A Delsarte–Yudin test of orthogonal simplices with 2, 2 and 2 vertices as a ground state of exp(−2r²) on S²

N = 6 classical particles lie on the unit sphere in ℝ³, and r is the chord between two. The energy E sums exp(−2r²) over all 15 pairs, and E₀ is its minimum. The candidate is the vertices of regular simplices of 2, 2 and 2 points, centred at 0 in mutually orthogonal subspaces.

Bounds are rounded outwards (lower ones down, upper ones up).

The simplices contain 3 pairs with inner product −1, and the other 12 pairs are orthogonal.

With t = x·y = 1 − r²/2, a pair has f(t) = exp(4t − 4). The zonal polynomials of S² are P₁ = t, P₂ = (3t² − 1)/2, P₃ = (5t³ − 3t)/2, P₄ = (35t⁴ − 30t² + 3)/8, … Decimals are calculated from unrounded values, and then rounded.
t | partners n | f | P₂ | P₃ | P₄
−1 | 1 | 0.0003354626 | 1 | −1 | 1
0 | 4 | 0.01831564 | −1/2 | 0 | 3/8
So E/N = ½ Σ n f = 0.03679901. The candidate's structure factors S_k = 1 + Σ n P_k are S₁ = 0, S₂ = 0, S₃ = 0, S₄ = 7/2, so it's a 3-design. Any configuration's S_k are sums of squares, and for h = Σ c_k P_k,
2E/N = 6c₀ − h(1) + Σ n (f − h) + Σ_(k≥1) c_k S_k.
A bound needs h ≤ f and c₁, c₂, … ≥ 0.

Equality needs h to touch f at each of the candidate's values of t, tangentially except at −1. That takes degree 2, which the design's strength covers. The divided differences of f at −1, 0, 0 are
order 0: 0.0003354626, 0.01831564, 0.01831564
order 1: 0.01798018, 0.07326256
order 2: 0.05528238
Newton's products expand as
t + 1 = 1 + P₁
(t + 1)t = 1/3 + P₁ + (2/3) P₂
So h = 0.0367431 + 0.07326256 P₁ + 0.03685492 P₂. The slack f − h = (t + 1)t² f⁽³⁾(ξ)/6 is nonnegative, like every derivative of f.

Hence E₀/N ≥ (6c₀ − h(1))/2 ≈ (6 × 0.0367431 − 0.1468606)/2. Both slack sums vanish exactly on the candidate, so it is a ground state, and 0.0367990 ≤ E₀/N ≤ 0.0367991.

Lower degrees give 0.020 (degree 1, contacts at −0.2).